A one-dimensional complex ABCD with contact forces

The real line holds one particle A of mass 4 and charge −1, one particle B of mass 1 and charge 1, one particle C of mass 2 and charge 1 and one particle D of mass 1 and charge 3. H = Σpᵢ²/2mᵢ + Σgᵢⱼδ(xᵢ − xⱼ) over six pairs (ħ = 1), with the charges' products g(AB) = −1, g(AC) = −1, g(AD) = −3, g(BC) = 1, g(BD) = 3 and g(CD) = 3. Is ABCD stable, and where is the bottom E of its spectrum?

Decimal bounds are rounded outwards (lower ones down, upper ones up). Percentages come from the printed bounds.

A pair of reduced mass μ has the cusp exp(−κ|x|), with κ = −μg: κ(AB) = 1 × 4/5 = 4/5, κ(AC) = 1 × 4/3 = 4/3, κ(AD) = 3 × 4/5 = 12/5, κ(BC) = −1 × 2/3 = −2/3, κ(BD) = −3 × 1/2 = −3/2 and κ(CD) = −3 × 2/3 = −2. So AB is bound at −½ × 4/5 × 1 = −2/5, AC is bound at −½ × 4/3 × 1 = −2/3 and AD is bound at −½ × 12/5 × 3 = −18/5.

Hall–Post: the internal kinetic energy is the sum of the pairs' relative ones with weights (mᵢ + mⱼ)/8, and each weight divides that pair's energy. Dropping the BC, BD and CD repulsion leaves E ≥ −(2/5)/(5/8) − (2/3)/(3/4) − (18/5)/(5/8) = −328/45 ≥ −7.2889.

Barta: E is at least the least Hψ/ψ of any positive ψ. The product ψ of the six cusps cancels every δ, and decays in each gap at the rate a = Σκ of the pairs spanning it. With vᵢ = −∂ᵢ ln ψ/mᵢ, the twelve orderings up to reflection have
ordering | a | v | Hψ/ψ = −Σ½mv²
ABCD | 68/15, 47/30, −11/10 | −17/15, 89/30, 4/3, −11/10 | −8417/900
ABDC | 68/15, 47/30, −4/3 | −17/15, 89/30, 29/10, −2/3 | −10457/900
ACBD | 68/15, 8/15, −11/10 | −17/15, 2, 49/30, −11/10 | −7657/900
ACDB | 68/15, 8/15, −41/30 | −17/15, 2, 19/10, −41/30 | −8377/900
ADBC | 68/15, −41/30, −4/3 | −17/15, 59/10, −1/30, −2/3 | −18377/900
ADCB | 68/15, −41/30, −41/30 | −17/15, 59/10, 0, −41/30 | −18817/900
BACD | −41/30, 47/30, −11/10 | 41/30, −11/15, 4/3, −11/10 | −3953/900
BADC | −41/30, 47/30, −4/3 | 41/30, −11/15, 29/10, −2/3 | −5993/900
BCAD | −41/30, −41/30, −11/10 | 41/30, 0, −1/15, −11/10 | −1393/900
BDAC | −41/30, 8/15, −4/3 | 41/30, −19/10, 7/15, −2/3 | −3257/900
CABD | −4/3, 8/15, −11/10 | 2/3, −7/15, 49/30, −11/10 | −2537/900
CBAD | −4/3, −41/30, −11/10 | 2/3, 1/30, −1/15, −11/10 | −953/900
The least value, in ADCB, proves E ≥ −18817/900 ≥ −20.9078. The rate between AD and BC is −41/30, so ψ is not normalizable and is no trial state.

The v need not be a gradient. Squaring ∂ᵢ + mᵢvᵢ proves E ≥ −max Σ½mv² whenever the separation speeds of two neighbours, before and after their exchange, add up to at least −2g: 2 for AB, 2 for AC, 6 for AD, −2 for BC, −6 for BD and −6 for CD. The optimum rounds to this, with v reversed and negated in mirror images.
ordering | v | Σ½mv²
ABCD | −0.66, 2.18, 0.26, −0.09 | 3.31905
ABDC | −0.56, 2.18, 0.21, −0.09 | 3.03355
ACBD | −0.74, 0.97, 1.25, −0.19 | 2.8354
ACDB | −0.78, 1.55, 0, 0 | 3.6193
ADBC | −0.61, 2.39, 0, 0.01 | 3.60035
ADCB | −0.6, 2.41, 0, 0 | 3.62405
BACD | 0, −0.78, 1.55, 0 | 3.6193
BADC | 0, −0.6, 2.41, 0 | 3.62405
BCAD | 0, −0.19, −0.52, 2.47 | 3.62735
BDAC | 0, −2.47, 0.52, 0.19 | 3.62735
CABD | −0.69, −0.25, 2.31, 0.1 | 3.27415
CBAD | 0, −0.11, −0.58, 2.42 | 3.60705
In ADCB, for instance, AD has 3.01 + 2.99 = 6 with DACB, DC has −2.41 − 1.55 = −3.96 with ACDB and CB has 0 + 0.01 = 0.01 with ADBC. Hence E ≥ −3.62735.

For an upper bound, let the rate in a gap depend freely on the two groups that it separates: a = 4 for A–BCD, 0.01 for B–ACD, 0.01 for C–ABD, 2.2 for D–ABC, 2.4 for AB–CD, 2.4 for AC–BD and 0.91 for AD–BC.
ordering | probability, rounded to sum to 1 | v | Σ½mv² | contacts Σga
ABCD | under 0.0001 | −1, 1.6, 0.1, 2.2 | 5.710 | −4 + 2.4 + 6.6 = 5
ABDC | 0.0012 | −1, 1.6, 2.39, 0.005 | 6.136 | −4 + 7.2 + 0.03 = 3.23
ACBD | under 0.0001 | −1, 0.8, 0.2, 2.2 | 5.080 | −4 + 2.4 + 6.6 = 5
ACDB | 0.0012 | −1, 0.8, 2.39, 0.01 | 5.496 | −4 + 7.2 + 0.03 = 3.23
ADBC | 0.0032 | −1, 3.09, 0.9, 0.005 | 7.179 | −12 + 2.73 + 0.01 = −9.26
ADCB | 0.0032 | −1, 3.09, 0.45, 0.01 | 6.977 | −12 + 2.73 + 0.01 = −9.26
BACD | 0.0022 | −0.01, −0.5975, 0.1, 2.2 | 3.144 | −0.01 − 2.4 + 6.6 = 4.19
BADC | 0.4875 | −0.01, −0.5975, 2.39, 0.005 | 3.570 | −0.01 − 7.2 + 0.03 = −7.18
BCAD | 0.0059 | −0.01, −0.45, −0.3225, 2.2 | 2.831 | 0.01 − 0.91 − 6.6 = −7.5
BDAC | 0.4875 | −0.01, −2.39, 0.5975, 0.005 | 3.570 | 0.03 − 7.2 − 0.01 = −7.18
CABD | 0.0022 | −0.005, −0.5975, 0.2, 2.2 | 3.154 | −0.01 − 2.4 + 6.6 = 4.19
CBAD | 0.0059 | −0.005, −0.9, −0.3225, 2.2 | 3.033 | 0.01 − 0.91 − 6.6 = −7.5
The unrounded entries give E ≤ −3.5323, and sums of 3, 8 and 24 such functions give −3.5783, −3.5942 and −3.5986 (1.1 s).

Against E ≤ −18/5, the energy of separated fragments, relative gaps are 102% for Hall–Post, 481% for Barta and 0.71% for the unrounded v, whose bound is −3.6254 (30 ms). Dropping the BC repulsion costs less than 0.002. Dropping the BD repulsion lowers that to −4.033. Dropping the CD repulsion lowers that to −4.307.

The same bound on the fragments gives thresholds of at least −3.6254 for B + ACD, at least −3.6001 for C + ABD, −18/5 for AD + BC, at least −0.8316 for D + ABC, −2/3 for AC + BD, −2/5 for AB + CD and 0 for A + BCD. The upper bound is not below the value for B + ACD, so stability is left open.